Bounds on the magnetization curve of the spin-1/2 Heisenberg antiferromagnet on the pendant-spin maple-leaf lattice, J = (1, 1, 1, 1)

Spins 1/2 sit on the infinite maple-leaf lattice with one extra site hanging from every site. Its 2D cell has twelve sites (A1 to A6, B1 to B6), and A6(0,−1) is A6 shifted by (0,−1) cells. Each cell's 21 bonds form four symmetry classes:
class 1, J₁ = 1: A1–A2, A1–A5, A2–A5, A3–A4, A3–A6, A4–A6 (making triangles)
class 2, J₂ = 1: A1–A6(0,−1), A2–A3, A4–A5(−1,0) (making dimers)
class 3, J₃ = 1: A1–A3(0,−1), A1–A4(1,0), A2–A4, A2–A6(0,−1), A3–A5, A5–A6(1,0) (making hexagons)
class 4, J₄ = 1: A1–B1, A2–B4, A3–B5, A4–B3, A5–B6, A6–B2 (to the pendant sites, making dimers)
H = Σ J Sᵢ·Sⱼ − h Σ Sᶻᵢ counts each bond once, with ħ = 1. Bound the ground-state energy per site e at every h ≥ 0, and the field h* at which all spins become polarized.

Decimal bounds and ranges are rounded outwards (lower ends down, upper ends up), the cone's coefficient of sin²θ up and its highest h down. Gaps come from the rounded bounds.

Let c₁, c₂, c₃, c₄ be the mean of ⟨S·S⟩ over each class, and m that of ⟨Sᶻ⟩, which by site letter is m = (1/2)m(A) + (1/2)m(B). Then e = (1/2)c₁ + (1/4)c₂ + (1/2)c₃ + (1/2)c₄ − hm. A piece with total spin T has Tᶻ ≤ T, so any rising line under its levels, plotted against T, is an operator inequality in Tᶻ. Averaged over the piece's symmetry copies, it holds for these means in any state. S₁, S₂, … are a piece's spins as listed, and a sum of spins shares its letter with its quantum number.

The bond A1–A2 has levels −3/4, 1/4 at T = 0, 1, so c₁ ≥ max[−3/4, 2m(A) − 3/4].
The bond A1–A6(0,−1) likewise gives c₂ ≥ max[−3/4, 2m(A) − 3/4].
The bond A1–A3(0,−1) likewise gives c₃ ≥ max[−3/4, 2m(A) − 3/4].
The bond A1–B1 likewise gives c₄ ≥ max[−3/4, m(A) + m(B) − 3/4].
(a) On the triangle {A1, A2, A6(0,−1)}, T = S₁+S₂+S₃ gives S₁·S₂ + S₁·S₃ + S₂·S₃ = (1/2)T(T+1) − 9/8. Its lowest level for each T is −3/4, 3/4 at T = 1/2, 3/2, and Tᶻ averages to 3m(A). So
  c₁ + c₂ + c₃ ≥ max[−3/4, (9/2)m(A) − 3/2].
(b) On the 5-site piece {A1, A3(0,−1), A5, A2, A4(1,0)}, K = S₄+S₅, L = S₃+K, M = S₂+L and T = S₁+M give 3S₁·M + S₃·K = (3/2)T(T+1) − (3/2)M(M+1) + (1/2)L(L+1) − (1/2)K(K+1) − 3/2. Its lowest level for each T is −4, −4, 7/2 at T = 1/2, 3/2, 5/2, and Tᶻ averages to 5m(A). So
  7c₁ + c₂ + 6c₃ ≥ max[−4, (75/2)m(A) − 61/4].
(c) On the tailed triangle {A1, B1, A5, A4(1,0)}, K = S₃+S₄, L = S₂+K and T = S₁+L give 2S₁·L + S₃·S₄ = T(T+1) − L(L+1) + (1/2)K(K+1) − 3/2. Its lowest level for each T is −9/4, −9/4, 7/4 at T = 0, 1, 2, and Tᶻ averages to 3m(A) + m(B). So
  2c₁ + c₂ + 2c₃ + 2c₄ ≥ max[−9/4, 12m(A) + 4m(B) − 25/4].

Minimizing e under these, with c₁ ≤ 1/4, c₂ ≤ 1/4, c₃ ≤ 1/4, c₄ ≤ 1/4, |m(A)| ≤ 1/2 and |m(B)| ≤ 1/2, gives a broken line:
h | optimal c₁, c₂, c₃, c₄ | optimal m(A), m(B) | e ≥
0 to 1 | 1/12, −1/12, −3/4, −5/12 | 0, 1/3 | −9/16 − (1/6)h
1 to 7/6 | 1/12, −1/12, −3/4, −1/4 | 0, 1/2 | −23/48 − (1/4)h
7/6 to 73/24 | −7/36, −5/36, −5/12, −1/12 | 1/6, 1/2 | −55/144 − (1/3)h
73/24 to 21/4 | −67/212, 23/212, −67/212, −7/212 | 23/106, 1/2 | −259/848 − (19/53)h
above 21/4 | 1/4, 1/4, 1/4, 1/4 | 1/2, 1/2 | 7/16 − (1/2)h
As e is concave in h, and its slope is at least −1/2, only the corners need proof, each by a positive combination of the inequalities:
  h = 0: e = (1/4)(2c₁ + c₂ + 2c₃ + 2c₄) ≥ −9/16
  h = 1: e = (1/24)c₃ + (1/2)(c₄ − m(A) − m(B)) + (5/24)(c₁ + c₂ + c₃) + (1/24)(7c₁ + c₂ + 6c₃) ≥ −1/32 − 3/8 − 5/32 − 1/6 = −35/48
  h = 7/6: e = (1/12)(−m(B)) + (1/24)(c₃ − 2m(A)) + (1/2)(c₄ − m(A) − m(B)) + (5/24)(c₁ + c₂ + c₃) + (1/24)(7c₁ + c₂ + 6c₃) ≥ −1/24 − 1/32 − 3/8 − 5/32 − 1/6 = −37/48
  h = 73/24: e = (49/48)(−m(B)) + (1/24)(c₃ − 2m(A)) + (1/2)(c₄ − m(A) − m(B)) + (5/48)(2c₁ + 2c₂ + 2c₃ − 9m(A)) + (1/24)(7c₁ + c₂ + 6c₃) ≥ −49/96 − 1/32 − 3/8 − 5/16 − 1/6 = −67/48
  h = 21/4: e = (17/8)(−m(B)) + (1/4)(c₁ − 2m(A)) + (1/4)(c₃ − 2m(A)) + (1/2)(c₄ − m(A) − m(B)) + (1/8)(2c₁ + 2c₂ + 2c₃ − 9m(A)) ≥ −17/16 − 3/16 − 3/16 − 3/8 − 3/8 = −35/16

Trial states give upper bounds. In the cone state the spins have azimuth 0° at A1, 120° at A2, 30° at A3, 270° at A4, 240° at A5, 150° at A6, 180° at B1, 330° at B2, 90° at B3, 300° at B4, 210° at B5, 60° at B6, advancing by 240° and 240° per cell along the axes, and one polar angle θ. So e ≤ −0.2957 sin²θ + (7/16) cos²θ − (1/2)h cos θ, which is least at cos θ ≈ 0.3410 h, up to 1.
State 1 has each class-4 bond at its lowest level with T = Tᶻ = 0: c₁ = 0, c₂ = 0, c₃ = 0, c₄ = −3/4 and m = 0, so e ≤ −3/8.
State 2 has each class-2 bond at its lowest level with T = Tᶻ = 0, and the other spins up: c₁ = 0, c₂ = −3/4, c₃ = 0, c₄ = 0 and m = 1/4, so e ≤ −3/16 − (1/4)h.
State 3 has each class-1 triangle at its lowest level with T = Tᶻ = 1/2, shared equally by its sites, and the other spins up: c₁ = −1/4, c₂ = 1/36, c₃ = 1/36, c₄ = 1/12 and m = 1/3, so e ≤ −1/16 − (1/3)h.
State 4 has all spins up: c₁ = 1/4, c₂ = 1/4, c₃ = 1/4, c₄ = 1/4 and m = 1/2, so e ≤ 7/16 − (1/2)h.

The pieces are added one at a time below. Gaps are relative to 0.375, the size of the trial energy at h = 0. The last column is what the inequalities allow once e is at most the trial energy, before that is rounded.
h | e ≥ from bonds | with (a) | with (b) | with (c) | e ≤ | gap | m over its saturated value
0 | −1.313 | −0.813 | −0.730 | −0.563 | −0.375 (state 1) | 50% | ≤ 0.68
1 | −1.313 | −0.813 | −0.730 | −0.730 | −0.437 (state 2) | 78% | ≤ 0.83
2 | −1.563 | −1.125 | −1.049 | −1.049 | −0.729 (state 3) | 85% | 0.16 to 0.90
3 | −1.813 | −1.438 | −1.382 | −1.382 | −1.062 (state 4) | 85% | 0.33 to 1.00
4 | −2.063 | −1.771 | −1.740 | −1.740 | −1.562 (state 4) | 47% | 0.55 to 1.00
5 | −2.313 | −2.105 | −2.098 | −2.098 | −2.062 (state 4) | 9.6% | 0.68 to 1.00

Above h = 21/4 the lower bound equals the polarized state's energy, so h* ≤ 21/4. The cone is lower than that state up to h = 2.932. Small tilts εu, with u = 4, −7, −7, 9, 9, 4, −1, −1, −1, 1, 1, −1 on A1, A2, A3, A4, A5, A6, B1, B2, B3, B4, B5, B6 and reversed with each step along the first axis, do better. As Σ(uᵢ − uⱼ)² is 804, 324, 1092 and 378 by class, they change a cell's energy by ε²/2 times hΣSᵢuᵢ² − ΣJSᵢSⱼ(uᵢ − uⱼ)² = 149h − 1299/2, which is negative for h < 1299/298. So 4.359 ≤ h* ≤ 5.250.